Weighted cluster bounds for the extended Hubbard model on the triangular necklace at n = 1

Spin-½ electrons move on an infinite one-dimensional lattice with sites A, B and C in each cell. Each cell's bonds, with the far end's cell offset in brackets, are of three types:
  α (in triangles): A–B, A–C, with t = 1, V = 2
  β (in triangles): B–C, with t = 1, V = 2
  γ (backbone): A–A(1), with t = 0.25, V = 0.5
Coordination numbers are 4 for A, and 2 for B and C.

  H = Σ_bonds [−t T_ij + V q_i q_j] + Σ_sites (U/2) q_i²,

with T_ij = Σ_σ (c†_iσ c_jσ + h.c.) and q_i = n_i − 1. Here U = 6. There is n = 1 electron per site, and e is the ground-state energy per site. How well do clusters of 2 to 8 sites bound e from below?

Bounds are rounded outwards (lower ones down, upper ones up), and levels are rounded down unless marked “about”. Unless stated otherwise, gaps and percentages come from the printed numbers.

Single bonds. Sharing each site's terms equally among its bonds writes H as a sum of two-site operators h.
  α, 2 per cell (1 = A, 2 = B): h = −T_12 + 2 q_1 q_2 + 0.75 q_1² + 1.5 q_2². With N = 0 to 4 electrons the lowest levels are 4.25, 1.125 − 0.125√73 ≥ 0.0569, 0.125 − 0.125√257 ≥ −1.8790, 1.125 − 0.125√73 ≥ 0.0569 and 4.25.
  β, 1 per cell (1 = B, 2 = C): h = −T_12 + 2 q_1 q_2 + 1.5(q_1² + q_2²). The levels are 5, 0.5, 0.5 − 0.5√17 ≥ −1.5616, 0.5 and 5.
  γ, 1 per cell (1 = A, 2 = A): h = −0.25 T_12 + 0.5 q_1 q_2 + 0.75(q_1² + q_2²). The levels are 2, 0.5, 0.5 − 0.5√2 ≥ −0.2072, 0.5 and 2.
The minima add, so e ≥ [2 × (−1.879) − 1.5616 − 0.2072]/3 ≥ −1.8423.

Upper bounds come from trial states. Uncorrelated sites, filled at random so as to minimize just the on-site terms, have energy 0. A Hartree–Fock state in a doubled cell (local spins up to 0.41, hardly any net spin) gives e ≤ −0.36246. Matrix-product states of bond dimension 16, 40 and 100 give e ≤ −0.43250, −0.43397 and −0.43403. A gap is the distance from a lower bound to −0.43403, relative to the energy 0.43403 gained over the uncorrelated sites.

Anderson's clusters. Averaging a ground state over the lattice's symmetries keeps its energy and gives equivalent terms equal means. The equivalent sites are B ~ C. So if a cluster operator h has the same total coefficient, for each type of term, as one cell of H − μ Σ q_i, then 3e = ⟨h⟩, which is at least the lowest level λ of h over all sectors of particle number and Sᶻ. Each bound has its own best μ, and a cluster's means refer to a mixture of the lowest states of h with the right density. Several clusters (I, II, …) may share h, and then their λ add. In equal sharing, each of them counts once for every symmetric copy that it has per cell. The table gives the lower bound on e when each total is shared equally, and when the shares are optimized. Sites are named by position, so B1 is site B of cell 1.
row | sites | shape | bonds | largest sector | equal weights | optimized | gap | seconds
(a) | A0 B0 C0; A0 B0 A1 | triangle; path | 2α 1β; 1α 1γ | 9 | −1.26332 | −0.54569 | 26% | <0.1
(b) | A0 B0 C0 A1 | triangle, one dangling site | 2α 1β 1γ | 36 | −0.54851 | −0.45923 | 5.8% | <0.1
(c) | A0 B0 C0 A1 B1 | triangle, two dangling sites | 3α 1β 1γ | 100 | −0.73062 | −0.45800 | 5.5% | 0.2
(d) | A0 A1 B1 C1 A2 | triangle, two dangling sites | 2α 1β 2γ | 100 | −0.59623 | −0.44029 | 1.4% | 0.1
(e) | A0 B0 C0 A1 B1 C1 | two triangles | 4α 2β 1γ | 400 | −0.45417 | −0.45417 | 4.6% | 0.1
(f) | A0 B0 C0 A1 B1 C1 A2 | two triangles, one dangling site | 4α 2β 2γ | 1225 | −0.50337 | −0.43656 | 0.58% | 2
(g) | A0 B0 C0 A1 B1 C1 A2 B2 | two triangles, two dangling sites | 5α 2β 2γ | 4900 | −0.60067 | −0.43656 | 0.58% | 9
(h) | A0 A1 B1 C1 A2 B2 C2 A3 | two triangles, two dangling sites | 4α 2β 3γ | 4900 | −0.54617 | −0.43569 | 0.38% | 4
With equal weights (c), (d), (f), (g) and (h) each lose to some smaller cluster. Optimized, (d) with 5 sites beats every equal-weight row.

Number the sites as listed, from 1. Row (a) has bonds α 12 13, β 23 in I and α 12, γ 13 in II. Its optimized weights, at μ = 0.02, round to
  h on I = −1.86(T_12 + T_13)/2 − T_23 + 1.46 q_1² + 5.75(q_2² + q_3²)/2 + 2.93(q_1 q_2 + q_1 q_3)/2 + 2 q_2 q_3 − 0.13 q_1 − 0.05(q_2 + q_3)/2.
  h on II = −0.14 T_12 − 0.25 T_13 + 1.45 q_1² + 0.09 q_3² + 0.25 q_2² + 1.07 q_1 q_2 + 0.5 q_1 q_3 + 0.08 q_1 + 0.03 q_3 + 0.01 q_2.
With 0, 1, 2, … electrons the lowest levels are about 12.32, 4.44, −0.73, −1.389, 0.25, 4.64, 11.96 on I; 3.24, 0.26, −0.240, −0.250, −0.247, 0.34, 3.48 on II. The proved minima give e ≥ [−1.38947 − 0.24990]/3 ≥ −0.54646. A separate certificate, not shown, has less rounded coefficients, and its own minima over all particle numbers give −0.54569.

Row (c) has bonds α 12 13 45, β 23, γ 14. Its optimized weights, at μ = 0.769, round to
  h = −1.974(T_12 + T_13)/2 − 0.026 T_45 − T_23 − 0.25 T_14 + 2.938 q_1² + 0.062 q_4² + 6(q_2² + q_3²)/2 + 4.01(q_1 q_2 + q_1 q_3)/2 − 0.01 q_4 q_5 + 2 q_2 q_3 + 0.5 q_1 q_4 − 0.704 q_1 − 0.065 q_4 − 1.539(q_2 + q_3)/2 + 0.001 q_5.
The levels are about 17.81, 7.91, 0.89, −1.22, −1.374, −1.374, −1.374, −1.373, 0.38, 5.61, 13.19. The proved minimum gives e ≥ −1.37406/3 = −0.45802. A separate certificate with less rounded coefficients gives −0.45800.

Row (d) has bonds α 23 24, β 34, γ 12 25. Its optimized weights, at μ = 0.73, round to
  h = −2(T_23 + T_24)/2 − T_34 − 0.25(T_12 + T_25)/2 + 0.07(q_1² + q_5²)/2 + 2.93 q_2² + 6(q_3² + q_4²)/2 + 4(q_2 q_3 + q_2 q_4)/2 + 2 q_3 q_4 + 0.5(q_1 q_2 + q_2 q_5)/2 − 0.02(q_1 + q_5)/2 − 0.71 q_2 − 1.46(q_3 + q_4)/2.
The levels are about 17.69, 7.81, 0.81, −1.25, −1.306, −1.321, −1.310, −1.313, 0.45, 5.72, 13.31. The proved minimum gives e ≥ −1.32143/3 ≥ −0.44048. A separate certificate with less rounded coefficients gives −0.44029.

Row (h) has bonds α 23 24 56 57, β 34 67, γ 12 25 58. In its certificate, at μ = 0.82, h is the sum over rows of the coefficient times the average of the operators.
operators | equal share | mean at equal shares (uncertified) | optimized coefficient, rounded
T_ij on γ bonds, total −0.25:
  T_12, T_58 | 2/3 | 0.13 | −0.127
  T_25 | 1/3 | 0.14 | −0.123
q_i² on A, total 3:
  q_1², q_8² | 1/2 | 0.004 | 0.009
  q_2², q_5² | 1/2 | 0.31 | 2.991
q_i q_j on γ bonds, total 0.5:
  q_1 q_2, q_5 q_8 | 2/3 | −0.002 | −0.006
  q_2 q_5 | 1/3 | −0.01 | 0.506
q_i on A, total −0.82:
  q_1, q_8 | 1/2 | −0.0009 | −0.015
  q_2, q_5 | 1/2 | −0.08 | −0.805
The terms that leave no choice add −2(T_23 + T_24 + T_56 + T_57)/4 − (T_34 + T_67)/2 + 6(q_3² + q_4² + q_6² + q_7²)/4 + 4(q_2 q_3 + q_2 q_4 + q_5 q_6 + q_5 q_7)/4 + 2(q_3 q_4 + q_6 q_7)/2 − 1.64(q_3 + q_4 + q_6 + q_7)/4.
The levels are about 17.96, 12.78, 7.83, 4.21, 0.75, −0.37, −1.276, −1.291, −1.307, −1.307, −1.307, −0.66, 0.20, 2.79, 5.38, 8.98, 13.04. The proved minimum gives e ≥ −1.30706/3 ≥ −0.43569. Equal weights let ⟨q_2²⟩ exceed ⟨q_1²⟩ by 0.31, and the optimum brings both to about 0.10.

Reweighting (h) gains 0.11048, or 99% of its gap at equal weights. By the unrounded bounds of separate runs, reweighting only q_i² gives 93% of that gain, only q_i gives 4%, only q_i q_j gives under 1% and only T_ij gives under 1%. Reweighting all but q_i² gives 5%, all but q_i gives 99%, all but q_i q_j gives 99% and all but T_ij gives 98%.

Result: −0.43569 ≤ e ≤ −0.43403, a gap of 0.38%. The lower bound comes from row (h), as worked above. The best mean-field energy found, −0.36246, is too high by 0.07157 to 0.07323.